Is the CCSD density matrix that of any state? NCl₂⁻ with Cl1–N–Cl2 at 165°, (12e, 8o)

The model geometry is C2v, with these bond lengths in Å: each N–Cl 1.83. Angle: Cl1–N–Cl2 106°. From there the angle Cl1–N–Cl2 is set to 165°. H is the Coulomb Hamiltonian of 12 electrons in the 8 natural orbitals of a ¹A₁ CASSCF/cc-pVDZ solution, with 15 inner orbitals (6 a₁, 2 a₂, 2 b₁, 5 b₂) kept full. This finite model is defined by its integrals in double precision, and its lower bounds say nothing about the continuum.

Orbitals (C2v labels; main atomic weights):
1 (a₁): σ(N–Cl); Cl 3p 71%, N 2s 28%
2 (b₂): nonbonding; Cl 3p 97%
3 (a₁): nonbonding; N 2s 50%, Cl 3p 44%
4 (b₁): N 2pπ
5 (b₂): σ(N–Cl); Cl 3p 67%, N 2p 33%
6 (a₁): σ*(N–Cl); Cl 3p 51%, N 2p 31%
7 (a₁): in-plane π*(N–Cl); N 2p 64%, Cl 3p 30%
8 (b₂): σ*(N–Cl); N 2p 59%, Cl 3p 33%

The determinant Φ with occupations |22222200⟩ lies at −973.2543 hartree. E is H's lowest singlet eigenvalue, in millihartree (mEh) from there, and −E will be called the correlation energy. Which positivity conditions do the CCSD moments break, and does that take the CCSD energy below E?

Energy bounds are rounded outwards (lower ones down, upper ones up), and the Hartree–Fock, MP2, CCSD and CCSD(T) energies towards E. The bounds' gaps, and the percentages that follow, come from the printed numbers.

⟨H⟩ is linear in the one- and two-electron density matrices (the moments), so its minimum under conditions that every state obeys is a lower bound, here certified in interval arithmetic. The minimizing moments are called the optimum. With annihilators a, occupations n = a†a and their total N, ⟨B†B⟩ ≥ 0 for any linear combination B of monomials aa (D), a†a† (Q) or a†a (G). For aaa (T1) or a†aa (T2), the three-electron terms cancel in ⟨B†B + BB†⟩ ≥ 0. The moments are spin-invariant, and obey the sum rules ⟨X(N − 12)⟩ = ⟨XS_z⟩ = 0 for X = 1 or a†a.

Full CI (120 ¹A₁ functions) gives a state Ψ with the leading weights |22222200⟩ 0.891, |22222020⟩ 0.043, |22221111⟩ 0.023, |22202220⟩ 0.0093, |22222002⟩ 0.0071, |22220202⟩ 0.0052. Ψ proves E ≤ −81.201 and is numerically exact, so a lower bound's gap to that is its own slack. MP2, CCSD (iterated from the CISD amplitudes) and CCSD(T) are floating-point values for the same H, on the restricted Hartree–Fock solution that Φ relaxes to. Its HOMO–LUMO gap is 0.40 hartree. In mEh from Φ, it lies at −1.819, MP2 at −55.102, CCSD at −77.640 and CCSD(T) at −80.282.

The CCSD moments are symmetrized matrix elements between its left (Λ) and right states. They obey the sum rules and give its energy, but since the two states differ, squares need not be positive. Like the optima, they are uncertified. In this selection, n with no arrow counts both spins, and S is an orbital's spin.
rounded mean of | Ψ | CCSD | DQG+T1+T2 | DQG
n₁ | 1.997 | 1.998 | 1.997 | 1.995
n₂ | 1.994 | 1.997 | 1.993 | 1.992
n₃ | 1.986 | 1.989 | 1.986 | 1.983
n₄ | 1.980 | 1.981 | 1.979 | 1.977
n₅ | 1.955 | 1.958 | 1.955 | 1.952
n₆ | 1.866 | 1.875 | 1.865 | 1.848
n₇ | 0.153 | 0.140 | 0.155 | 0.176
n₈ | 0.069 | 0.061 | 0.070 | 0.076
a†₇↑a†₇↓a₆↓a₆↑ | −0.199 | −0.196 | −0.200 | −0.219
a†₇↑a†₇↓a₄↓a₄↑ | −0.094 | −0.091 | −0.095 | −0.095
a†₈↑a†₈↓a₆↓a₆↑ | −0.082 | −0.080 | −0.082 | −0.076
S₅·S₆ | −0.017 | −0.017 | −0.017 | −0.021
S₇·S₈ | −0.015 | −0.016 | −0.015 | −0.016

An eigenvalue is the least value of a condition's mean square over B with coefficients of norm 1. For the CCSD moments:
condition | eigenvalue | its operator B
D | −0.00004 | 0.96 a₈↓a₈↑ − 0.27 a₇↓a₇↑ + …
Q | −0.00028 | 0.89 a†₅↑a†₅↓ + 0.26 a†₃↑a†₃↓ + 0.23 a†₄↑a†₄↓ − 0.19 a†₆↑a†₆↓ + 0.11 a†₁↑a†₁↓ + …
G | −0.00018 | 0.76 a†₅↑a₇↓ + 0.61 a†₆↑a₈↓ + 0.16 a†₃↑a₈↓ − 0.11 a†₈↑a₆↓ + …
T1 | −0.00009 | 0.79 a₈↓a₈↑a₁↑ − 0.47 a₈↓a₈↑a₃↑ − 0.21 a₇↓a₇↑a₁↑ − 0.19 a₈↓a₇↑a₅↑ + 0.15 a₈↑a₇↑a₅↓ + …
T2 | −0.00062 | 0.43 n₇↓a₇↑ + 0.36 a†₅↑a₈↑a₆↑ + 0.25 a†₅↓a₈↑a₆↓ − 0.24 n₅↑a₇↑ + 0.23 n₈↓a₇↑ + …

CCSD violates Q, for example on orbitals 5 [σ(N–Cl)] and 6, 8 [σ*(N–Cl)]. Take B₁ = a†₈↑a†₈↓, B₂ = a†₆↑a†₆↓ and B₃ = a†₅↑a†₅↓.
rounded mean of | Ψ | CCSD
B₁†B₁ = (1−n₈↑)(1−n₈↓) = 1 − n₈↑ − n₈↓ + n₈↑n₈↓ | 0.94926 | 0.95547
B₂†B₂ = (1−n₆↑)(1−n₆↓) = 1 − n₆↑ − n₆↓ + n₆↑n₆↓ | 0.05237 | 0.04875
B₃†B₃ = (1−n₅↑)(1−n₅↓) = 1 − n₅↑ − n₅↓ + n₅↑n₅↓ | 0.00751 | 0.00748
B₁†B₂ = a₈↓a₈↑a†₆↑a†₆↓ = a†₆↑a†₆↓a₈↓a₈↑ | −0.08240 | −0.08019
B₁†B₃ = a₈↓a₈↑a†₅↑a†₅↓ = a†₅↑a†₅↓a₈↓a₈↑ | −0.07517 | −0.07686
B₂†B₃ = a₆↓a₆↑a†₅↑a†₅↓ = a†₅↑a†₅↓a₆↓a₆↑ | 0.01358 | 0.01449
For B = B₁ − 3B₂ + 15B₃, the last column gives ⟨B†B⟩ = 0.95547 + 9×0.04875 + 225×0.00748 + 6×0.08019 − 30×0.07686 − 90×0.01449 = −0.05154, against 0.12744 in Ψ.

CCSD violates G, for example on orbitals 4 [N 2pπ] and 8 [σ*(N–Cl)]. Take B₁ = a†₈↓a₄↓ and B₂ = a†₄↑a₈↑.
rounded mean of | Ψ | CCSD
B₁†B₁ = n₄↓(1−n₈↓) = n₄↓ − n₄↓n₈↓ | 0.95597 | 0.96057
B₂†B₂ = (1−n₄↑)n₈↑ = n₈↑ − n₄↑n₈↑ | 0.00081 | 0.00036
B₁†B₂ = a†₄↓a₈↓a†₄↑a₈↑ = a†₄↑a†₄↓a₈↓a₈↑ | −0.02047 | −0.01950
In the last column the cross term's size exceeds the Cauchy–Schwarz limit √(0.96057×0.00036) = 0.01860. For B = B₁ + 42B₂, ⟨B†B⟩ = 0.96057 + 1764×0.00036 − 84×0.01950 = −0.04239, against 0.66533 in Ψ.

CCSD violates T2, for example on orbitals 2 [nonbonding], 5 [σ(N–Cl)], 6 [σ*(N–Cl)], 7 [in-plane π*(N–Cl)] and 8 [σ*(N–Cl)]. Take B₁ = a†₈↓a₆↑a₂↑, B₂ = a†₇↓a₅↑a₂↑, B₃ = a†₆↓a₈↑a₂↑ and B₄ = a†₅↓a₇↑a₂↑ (braces are anticommutators).
rounded mean of | Ψ | CCSD
{B₁†, B₁} = n₂↑n₆↑(1−n₈↓) + (1−n₂↑)(1−n₆↑)n₈↓ = n₈↓ + n₂↑n₆↑ − n₂↑n₈↓ − n₆↑n₈↓ | 0.91381 | 0.92063
{B₂†, B₂} = n₂↑n₅↑(1−n₇↓) + (1−n₂↑)(1−n₅↑)n₇↓ | 0.90919 | 0.91645
{B₃†, B₃} = n₂↑(1−n₆↓)n₈↑ + (1−n₂↑)n₆↓(1−n₈↑) | 0.01685 | 0.01426
{B₄†, B₄} = n₂↑(1−n₅↓)n₇↑ + (1−n₂↑)n₅↓(1−n₇↑) | 0.00976 | 0.00837
{B₁†, B₂} = −[n₂↑ + (1−n₂↑)]a†₆↑a†₇↓a₈↓a₅↑ = −a†₆↑a†₇↓a₈↓a₅↑ | 0.00849 | 0.00895
{B₁†, B₃} = −[n₂↑ + (1−n₂↑)]a†₆↑a†₆↓a₈↓a₈↑ = −a†₆↑a†₆↓a₈↓a₈↑ | 0.08240 | 0.08019
{B₁†, B₄} = [n₂↑ + (1−n₂↑)]a†₅↓a†₆↑a₈↓a₇↑ = a†₅↓a†₆↑a₈↓a₇↑ | 0.07639 | 0.07613
{B₂†, B₃} = [n₂↑ + (1−n₂↑)]a†₅↑a†₆↓a₈↑a₇↓ = a†₅↑a†₆↓a₈↑a₇↓ | 0.07639 | 0.07613
{B₂†, B₄} = −[n₂↑ + (1−n₂↑)]a†₅↑a†₅↓a₇↓a₇↑ = −a†₅↑a†₅↓a₇↓a₇↑ | 0.03446 | 0.03898
{B₃†, B₄} = −[n₂↑ + (1−n₂↑)]a†₅↓a†₈↑a₇↑a₆↓ = −a†₅↓a†₈↑a₇↑a₆↓ | 0.00849 | 0.00895
For B = 3B₁ + 2B₂ − 14B₃ − 20B₄, the last column gives ⟨B†B + BB†⟩ = 9×0.92063 + 4×0.91645 + 196×0.01426 + 400×0.00837 + 12×0.00895 − 84×0.08019 − 120×0.07613 − 56×0.07613 − 80×0.03898 + 560×0.00895 = −0.03941, against 0.80089 in Ψ.

The lower bounds L are:
conditions | L | gap over −E | seconds
DQ | −184.507 | 127% | 0.08
DQG | −86.048 | 6.0% | 0.2
DQG+T1 | −85.333 | 5.1% | 0.3
DQG+T1+T2 | −81.405 | 0.25% | 1.9
Each comes with an identity ⟨H⟩ − L = a sum of squares, which holds for any moments that obey the sum rules. Split by condition, the certificates found give, in mEh:
certificate | moments | D | Q | G | T1 | T2 | rounding | ⟨H⟩ − L
DQ | Ψ | 14.267 | 89.037 | – | – | – | 0.002 | 103.306
DQ | CCSD | 12.917 | 93.950 | – | – | – | 0.000 | 106.867
DQG | Ψ | 0.201 | 2.118 | 2.527 | – | – | 0.001 | 4.847
DQG | CCSD | 0.130 | 3.893 | 4.384 | – | – | 0.001 | 8.408
DQG+T1 | Ψ | 0.000 | 1.760 | 1.995 | 0.375 | – | 0.002 | 4.132
DQG+T1 | CCSD | 0.000 | 3.454 | 3.844 | 0.394 | – | 0.001 | 7.693
DQG+T1+T2 | Ψ | 0.000 | 0.025 | 0.000 | 0.000 | 0.178 | 0.001 | 0.204
DQG+T1+T2 | CCSD | 0.000 | 0.648 | 0.000 | 0.000 | 3.117 | 0.000 | 3.765

CCSD is at least 3.561 mEh above E (about 4.4% of −E), although no state has its moments. CCSD(T) is at least 0.919 mEh above E (about 1.1% of −E). MP2 is at least 26.099 mEh above E (about 32% of −E).